A wire network of five cells at flux 1/12 per square

1 1 2 2 3 ·
1 4 2 2 2 5

Equal digits mark the unit squares of one cell, and thin wires follow the cells' outlines. With f = 1/12 flux quanta per square, bound the lowest eigenvalue λ of (−i d/ds − a)², where a is the vector potential along a wire and junctions are Kirchhoff. In a superconductor, λ sets the Little–Parks shift of Tc.

Bounds are rounded outwards (lower ones down, upper ones up). Percentages come from the printed bounds.

From the picture's lower left corner, the junctions are at A(2, 2), B(4, 2), C(2, 1), D(5, 1), E(1, 0), F(2, 0), G(5, 0). A ring of length P whose flux is δ from an integer costs at least (2πδ/P)². Share out each wire's kinetic energy among rings:

cells enclosed | wires | P | flux | level | share | share×level ≥
1 | AC AE CE | 8 | 1/4 | π²/256 | 2/5 | 0.0154
3 | BD BD′ | 4 | 1/12 | π²/576 | 4/5 | 0.0137
4 | CE CF EF | 4 | 1/12 | π²/576 | 1/2 | 0.0085
5 | DG DG′ | 4 | 1/12 | π²/576 | 4/5 | 0.0137
1, 4 | AC AE CF EF | 8 | 1/3 | π²/144 | 1/5 | 0.0137
2, 3 | AB AC BD CF DG FG | 10 | 1/2 | π²/100 | 1/10 | 0.0098
2, 5 | AB AC BD′ CF DG′ FG | 12 | 1/2 | π²/144 | 1/5 | 0.0137
2, 3, 4 | AB AC BD CE DG EF FG | 12 | 7/12 | 25π²/5184 | 1/10 | 0.0047

No wire's shares may exceed 1 in all, and each wire collects share×level from every ring through it. The phase θ is for later.

wire | cells beside it | ℓ | θ = 2πf∫x dy | share used | cost per probability
AB | 2 | 2 | 0 | 2/5 | 0.0098 + 0.0137 + 0.0047 = 0.0282
AC | 1, 2 | 1 | −π/3 | 1 | 0.0154 + 0.0137 + 0.0098 + 0.0137 + 0.0047 = 0.0573
AE | 1 | 5 | 0 | 3/5 | 0.0154 + 0.0137 = 0.0291
BD | 3 | 2 | −5π/6 | 1 | 0.0137 + 0.0098 + 0.0047 = 0.0282
BD′ | 2, 3 | 2 | −2π/3 | 1 | 0.0137 + 0.0137 = 0.0274
CE | 1, 4 | 2 | −π/6 | 1 | 0.0154 + 0.0085 + 0.0047 = 0.0286
CF | 2, 4 | 1 | −π/3 | 1 | 0.0085 + 0.0137 + 0.0098 + 0.0137 = 0.0457
DG | 2, 5 | 1 | −5π/6 | 1 | 0.0137 + 0.0098 + 0.0047 = 0.0282
DG′ | 5 | 3 | −π | 1 | 0.0137 + 0.0137 = 0.0274
EF | 4 | 1 | 0 | 4/5 | 0.0085 + 0.0137 + 0.0047 = 0.0269
FG | 2 | 3 | 0 | 2/5 | 0.0098 + 0.0137 + 0.0047 = 0.0282

The cheapest wire bounds the whole, so λ ≥ 0.0269, set by EF. From above, London's trial state has constant modulus. If its phase winds (0, 1, 0, 0, 0) times around the cells, its loop currents 2πj obey Kirchhoff's equations, with lengths as resistances and winding − flux as the source:

8j₁ − j₂ − 2j₄ = −1/4
−j₁ + 10j₂ − 2j₃ − j₄ − j₅ = 1 − 5/12
−2j₂ + 4j₃ = −1/12
−2j₁ − j₂ + 4j₄ = −1/12
−j₂ + 4j₅ = −1/12

Thus j ≈ (−0.0302038, 0.0534934, 0.0059134, −0.0225619, −0.0074600), and Σj×(right side) ≈ 0.0407645. Times 4π², over the total length 23, this gives λ ≤ 0.06998. The windings (0, 0, 0, 0, 0) give the next-lowest value, 0.09621.

Solving on each wire gives an exact count. The levels below k² number Σ⌊kℓ/π⌋ plus the negative pivots of the Hermitian matrix with diagonal Σ cot kℓ and off-diagonals −Σexp(iθ)/sin kℓ.

Here every kℓ is below π, so only the pivots count.

k | pivots, A to G | count
0.25 | 6.08, 4.78, 6.57, 5.04, 5.04, 1.25, 0.0012 | 0
0.2501 | 6.08, 4.77, 6.57, 5.04, 5.04, 1.25, −0.0017 | 1

The count gives 0.062500 ≤ λ ≤ 0.062551. The rings reach 43% of that upper bound, and London's exceeds it by 12%.

The three methods at this and other fields:

flux f | rings' bound, best shares | λ | London's bound | windings
1/16 | 0.0264 | 0.0522 to 0.0523 | 0.0542 | (0, 0, 0, 0, 0)
1/12 | 0.0282 | 0.062500 to 0.062551 | 0.0700 | (0, 1, 0, 0, 0)
1/8 | 0.0316 | 0.0609 to 0.0610 | 0.0722 | (0, 1, 0, 0, 0)
3/16 | 0.0415 | 0.0717 to 0.0718 | 0.0748 | (1, 1, 0, 0, 0)
1/4 | 0.0458 | 0.0925 to 0.0926 | 0.132 | (1, 1, 0, 0, 0)
3/8 | 0.0365 | 0.152 to 0.153 | 0.227 | (1, 2, 0, 0, 0)
1/2 | 0.0784 | 0.155 to 0.156 | 0.338 | (2, 3, 0, 0, 0)